Casimir inequalities for a spin-½ Heisenberg strip with four sites, one triangle and one pentagon per cell

Each cell n ∈ ℤ has spins aₙ, bₙ, cₙ and dₙ of length ½ (ħ = 1), and

H = Σₙ [4 (aₙ·bₙ + aₙ·cₙ + aₙ·dₙ) + bₙ·aₙ₊₁ + cₙ·dₙ + dₙ·bₙ₊₁].

Bound the ground-state energy per cell, e, in exact rationals by adding angular momenta.

Bounds and percentage ranges are rounded outwards (lower ends down, upper ends up), but a fraction's decimal after ≈ is rounded to the nearest. The gap and percentages come from the printed bounds.

Averaged over n, let x = ⟨aₙ·bₙ⟩, y = ⟨aₙ·cₙ⟩, z = ⟨aₙ·dₙ⟩, u = ⟨bₙ·aₙ₊₁⟩, v = ⟨cₙ·dₙ⟩ and w = ⟨dₙ·bₙ₊₁⟩, so that e = 4x + 4y + 4z + u + v + w. A block here is two groups of spins, with one coupling inside each and one between them. The pairs in a group of total length A add up to [A(A + 1) − Σs(s + 1)]/2, and groups of lengths A ≥ B have a scalar product in [−B(A + 1), AB]. A block's lowest level is a linear inequality on the means, and a linear program combines these.

Single bonds give x ≥ −3/4, y ≥ −3/4, z ≥ −3/4, u ≥ −3/4, v ≥ −3/4 and w ≥ −3/4, so e ≥ −3 − 3 − 3 − 3/4 − 3/4 − 3/4 = −45/4 = −11.25.

Blocks of three spins:
- a₁·(b₁ + c₁) ≥ −½×(1 + 1), so x + y ≥ −1 (the last optimum had −3/2).
- a₁·(b₁ + d₁) ≥ −½×(1 + 1), so x + z ≥ −1 (was −3/2).
- b₂·(d₁ + a₂) ≥ −½×(1 + 1), so x + w ≥ −1 (was −3/2).
- a₁·(c₁ + d₁) ≥ −½×(1 + 1), so y + z ≥ −1 (was −3/2).
- (a₁ + c₁ + d₁)² ≥ 3/4 (spin ½ or more) puts its three pairs' sum at or above (3/4 − 3×3/4)/2, so y + z + v ≥ −3/4 (was −9/4).
- a₂·(b₁ + c₂) ≥ −½×(1 + 1), so y + u ≥ −1 (was −3/2).
Then e = (x + y) + 2(x + z) + (x + w) + (y + z) + (y + z + v) + (y + u) ≥ −1 − 2 − 1 − 1 − 3/4 − 1 = −27/4 = −6.75. An optimal point is x = −1/2, y = −1/2, z = −1/2, u = −1/2, v = 1/4, w = −1/2.

Blocks of four spins:
- a₁·(b₁ + c₁ + d₁) ≥ −½×(3/2 + 1), so x + y + z ≥ −5/4 (was −3/2).
- b₂·(d₁ + a₂ + a₃) ≥ −½×(3/2 + 1), so x + u + w ≥ −5/4 (was −3/2).
Then e = 3(x + y + z) + (x + u + w) + (y + z + v) ≥ −15/4 − 5/4 − 3/4 = −23/4 = −5.75. An optimal point is x = −3/4, y = −1/4, z = −1/4, u = −1/4, v = −1/4, w = −1/4. Such blocks of five or six gain nothing in x, y, z, u, v and w alone.

Bring in the uncoupled p = ⟨bₙ·cₙ⟩, q = ⟨dₙ·aₙ₊₁⟩ and r = ⟨bₙ·dₙ⟩, which must cancel in the end:
- a₂·(b₁ + b₂ + c₂ + d₂) ≥ −½×(2 + 1), so x + y + z + u ≥ −3/2.
- With b₁ + c₁ + d₁ of length ½ or 3/2, 3 a₁·(b₁ + c₁ + d₁) + b₁·c₁ + b₁·d₁ + c₁·d₁ is at least −9/4 − 3/4 = −3 or −15/4 + 3/4 = −3, so 3x + 3y + 3z + v + p + r ≥ −3.
- (d₁ + a₂ + b₂)² ≥ 3/4 (spin ½ or more) puts its three pairs' sum at or above (3/4 − 3×3/4)/2, so x + w + q ≥ −3/4.
- With b₁ + a₂ of length 0 or 1, −2 d₁·(b₁ + a₂) + b₁·a₂ is at least 0 − 3/4 = −3/4 or −1 + 1/4 = −3/4, so u − 2q − 2r ≥ −3/4.
- With b₁ + d₁ of length 0 or 1, −2 c₁·(b₁ + d₁) + b₁·d₁ is at least 0 − 3/4 = −3/4 or −1 + 1/4 = −3/4, so −2v − 2p + r ≥ −3/4.
Then e = (1/2)(x + y + z) + (1/2)(x + y + z + u) + (2/3)(3x + 3y + 3z + v + p + r) + (x + w + q) + (y + z + v) + (1/2)(u − 2q − 2r) + (1/3)(−2v − 2p + r) ≥ −5/8 − 3/4 − 2 − 3/4 − 3/4 − 3/8 − 1/4 = −11/2 = −5.5. An optimal point is x = −1/4, y = −3/4, z = −1/4, u = −1/4, v = 1/4, w = −1/2, p = 1/4, q = 0, r = 1/4.

All two-group blocks of up to six among seven consecutive spins (ordered a₁, b₁, c₁, d₁, a₂, …), with 24 unknowns, give e ≥ −5.3754 from 21 inequalities, a separate certificate that is not printed. The uncoupled p, q and r were picked with hindsight, by trying subsets of the means in this program's certificate.

From above, take products of blocks in which two groups at full length are coupled to their least total spin. The projection theorem gives the moments, and a bond between blocks has their product. Periods of 1 and 2 cells were searched.
- Single spins, repeated every cell: point a₁ up and b₁, c₁, d₁ down. Then x = −1/4, y = −1/4, z = −1/4, u = −1/4, v = 1/4 and w = 1/4, so e ≤ −11/4 = −2.75.
- Pairs, repeated every cell: couple a₁ with b₁ to a singlet, so that ⟨a₁·b₁⟩ = −3/4; likewise c₁ with d₁. Then x = −3/4, y = 0, z = 0, u = 0, v = −3/4 and w = 0, so e ≤ −15/4 = −3.75.
- Up to five spins, repeated every two cells: couple b₁ + c₁ + d₁ (spin 3/2) with a₁ to total spin 1, pointing up, so that, for example, ⟨a₁·b₁⟩ = −5/12, ⟨bᶻ₁⟩ = 5/12 and ⟨aᶻ₁⟩ = −1/4; likewise b₂ + c₂ + d₂ with a₂, pointing down. Then x = −5/12, y = −5/12, z = −5/12, u = 5/48, v = 1/4 and w = −25/144, so e ≤ −347/72 ≈ −4.8194.

Numerically, locally translation-invariant density matrices on 11 spins certify e ≥ −5.044 (0.7 s for the best cluster tried), and a matrix-product state of bond dimension 32 certifies e ≤ −5.026 (2 s). The gap between the rational bounds −5.3754 (from all two-group blocks) and −347/72 is 0.556, about 11% of |e| ≈ 5.026. By the numerical bounds, the rational lower bound's own error is 59 to 63% of that gap.

The matrix-product state has x = −0.368, y = −0.486, z = −0.347, u = 0.026, v = 0.219, w = −0.469, p = 0.233, q = 0.173 and r = 0.167 (uncertified). Its excess over −11/2 is the sum of each inequality's slack times its multiplier:

inequality | slack | multiplier | product
x + y + z ≥ −5/4 | 0.049 | 1/2 | 0.025
x + y + z + u ≥ −3/2 | 0.325 | 1/2 | 0.163
3x + 3y + 3z + v + p + r ≥ −3 | 0.016 | 2/3 | 0.011
x + w + q ≥ −3/4 | 0.086 | 1 | 0.086
y + z + v ≥ −3/4 | 0.136 | 1 | 0.136
u − 2q − 2r ≥ −3/4 | 0.096 | 1/2 | 0.048
−2v − 2p + r ≥ −3/4 | 0.013 | 1/3 | 0.004

These products, from the rounded means, add up to 0.473.

With coupling J on the u, v and w bonds, e = 4x + 4y + 4z + Ju + Jv + Jw. Keep to coupled pairs. Other blocks then matter too:
- d₁·(c₁ + b₂) ≥ −½×(1 + 1), so v + w ≥ −1.

J | optimal x, y, z, u, v, w | e ≥
0 to 4 | −1/4, −3/4, −1/4, −1/4, 1/4, −3/4 | −5 − (3/4)J
4 to 16 | −1/4, −1/4, 1/4, −3/4, −3/4, −1/4 | −1 − (7/4)J